Heisenberg triangular-lattice fragment of four spins with a mode that stretches one bond and shortens another

With Pauli matrices X, Y, Z, and no cut-off on the quanta, whose energy is the unit,
H = h + a†a + gV(a + a†), g = 0.5,
h = 0.25(X₁X₂ + Y₁Y₂ + Z₁Z₂ + X₁X₃ + Y₁Y₃ + Z₁Z₃ + X₂X₃ + Y₂Y₃ + Z₂Z₃ + X₂X₄ + Y₂Y₄ + Z₂Z₄ + X₃X₄ + Y₃Y₄ + Z₃Z₄),
V = −X₂X₃ − Y₂Y₃ − Z₂Z₃ + X₃X₄ + Y₃Y₄ + Z₃Z₄.
Enclose the lowest energy E.

Bounds, which may include a small safety margin, are rounded outwards (lower ones down, upper ones up). Gaps come from the printed numbers.

h has the lowest level −1.750. With |A|² = A†A, dropping |a + gV|² leaves h − 0.25V² ≥ −4.750, where
V² = 6 − 2(X₂X₃ + Y₂Y₃ + Z₂Z₃ + X₂X₄ + Y₂Y₄ + Z₂Z₄ + X₃X₄ + Y₃Y₄ + Z₃Z₄).
The bound ignores the commutators
C = [h, V] = −0.5i(X₁Y₃Z₄ − X₁Z₃Y₄ − Y₁X₃Z₄ + Y₁Z₃X₄ + Z₁X₃Y₄ − Z₁Y₃X₄),
D = [V, C] = −2(X₁X₃ + Y₁Y₃ + Z₁Z₃ − X₁X₄ − Y₁Y₄ − Z₁Z₄) − X₁X₂Y₃Y₄ − X₁X₂Z₃Z₄ + X₁Y₂X₃Y₄ + X₁Z₂X₃Z₄ + Y₁X₂Y₃X₄ − Y₁Y₂X₃X₄ − Y₁Y₂Z₃Z₄ + Y₁Z₂Y₃Z₄ + Z₁X₂Z₃X₄ + Z₁Y₂Z₃Y₄ − Z₁Z₂X₃X₄ − Z₁Z₂Y₃Y₄,
C†C = 1.5 − 0.5(X₁X₃ + Y₁Y₃ + Z₁Z₃ + X₁X₄ + Y₁Y₄ + Z₁Z₄ + X₃X₄ + Y₃Y₄ + Z₃Z₄).

Eigenstates have ⟨[H, Va]⟩ = ⟨(C − V)a − gV²⟩ = 0. Adding cg times this and its adjoint turns the square into |a + g(1 − c)V − gcC|², and leaves h − g²[(1 + c²)V² − c(1 − c)D + c²C†C]. Its lowest level, a lower bound on E for any c, is at least −4.725 at c = 0.02, −4.716 at 0.03, −4.706 at 0.05, −4.721 at 0.1 and −4.788 at 0.15 (near the best of eleven values tried, 6 ms in all). For c = 0.05 the operator is
h − 0.250625V² + 0.011875D − 0.000625C†C = −1.5046875 + 0.25(X₁X₂ + Y₁Y₂ + Z₁Z₂) + 0.2265625(X₁X₃ + Y₁Y₃ + Z₁Z₃) + 0.0240625(X₁X₄ + Y₁Y₄ + Z₁Z₄) + 0.75125(X₂X₃ + Y₂Y₃ + Z₂Z₃ + X₂X₄ + Y₂Y₄ + Z₂Z₄) + 0.7515625(X₃X₄ + Y₃Y₄ + Z₃Z₄) − 0.011875(X₁X₂Y₃Y₄ + X₁X₂Z₃Z₄ − X₁Y₂X₃Y₄ − X₁Z₂X₃Z₄ − Y₁X₂Y₃X₄ + Y₁Y₂X₃X₄ + Y₁Y₂Z₃Z₄ − Y₁Z₂Y₃Z₄ − Z₁X₂Z₃X₄ − Z₁Y₂Z₃Y₄ + Z₁Z₂X₃X₄ + Z₁Z₂Y₃Y₄).

The adiabatic bound works with the coordinate q = (a + a†)/2 instead. The zero-point energy of an oscillator of frequency κ gives a†a ≥ (1 − κ²)q² − (1 − κ)/2, and what is left can be minimized at each q. The lowest level of h + qV is concave in q, so it lies above its chords, and its slope is at most 3.5 in size. At q = −2, −1.75, …, 2 it is at least −7.751, −6.885, −6.02, −5.156, −4.292, −3.43, −2.573, −1.751, −1.751, −2.573, −3.43, −4.292, −5.156, −6.02, −6.885, −7.751, −8.616. With κ = 0.1 the worst piece is −1.689 − 3.464q + 0.99q² − 0.45, at q ≈ 1.749, so E ≥ −5.170. A finer and wider grid gives −5.169 at κ = 0.1, and a coherent state at q = 1.75 gives E ≤ −4.687.

Ritz gives −3.004 with 1 quantum, −3.693 with 2, −4.363 with 4, −4.673 with 8 and −4.6882858 with 16. From below, E ≥ x if every 16×16 pivot Fₙ = h + n − x − (n + 1)g²VFₙ₊₁⁻¹V is positive, where a completed square shows Fₙ ≥ n/2 for large n. With that and Ritz at 34 quanta, E is in [−4.6882861, −4.6882860] (30 ms). Relative to the shift from h's level (≈ 2.94) the gaps are 2.1% (square), 0.60% (commutator) and 16% (adiabatic).

uncertified means | h | V² | D | C†C
lowest level at c = 0 | −1.75 | 12.00 | 6.00 | 3.00
at c = 0.05 | −1.73 | 12.00 | 2.89 | 3.00
Ritz state, with ⟨a†a⟩ ≈ 3.0 | −1.69 | 12.00 | 0.51 | 3.00

As g varies, with the lower bounds on the left:
g | square | commutator (c) | adiabatic (κ) | E | coherent state
0.125 | −1.938 | −1.932 (0.15) | −2.207 (0.6) | [−1.919, −1.918] | −1.908
0.25 | −2.500 | −2.480 (0.1) | −2.873 (0.3) | [−2.454, −2.453] | −2.449
0.375 | −3.438 | −3.403 (0.1) | −3.843 (0.15) | [−3.380, −3.379] | −3.378
0.5 | −4.750 | −4.706 (0.05) | −5.169 (0.1) | [−4.689, −4.688] | −4.687
0.75 | −8.500 | −8.444 (0.03) | −8.928 (0.05) | [−8.436, −8.435] | −8.435
1 | −13.750 | −13.690 (0.02) | −14.185 (0) | [−13.685, −13.684] | −13.682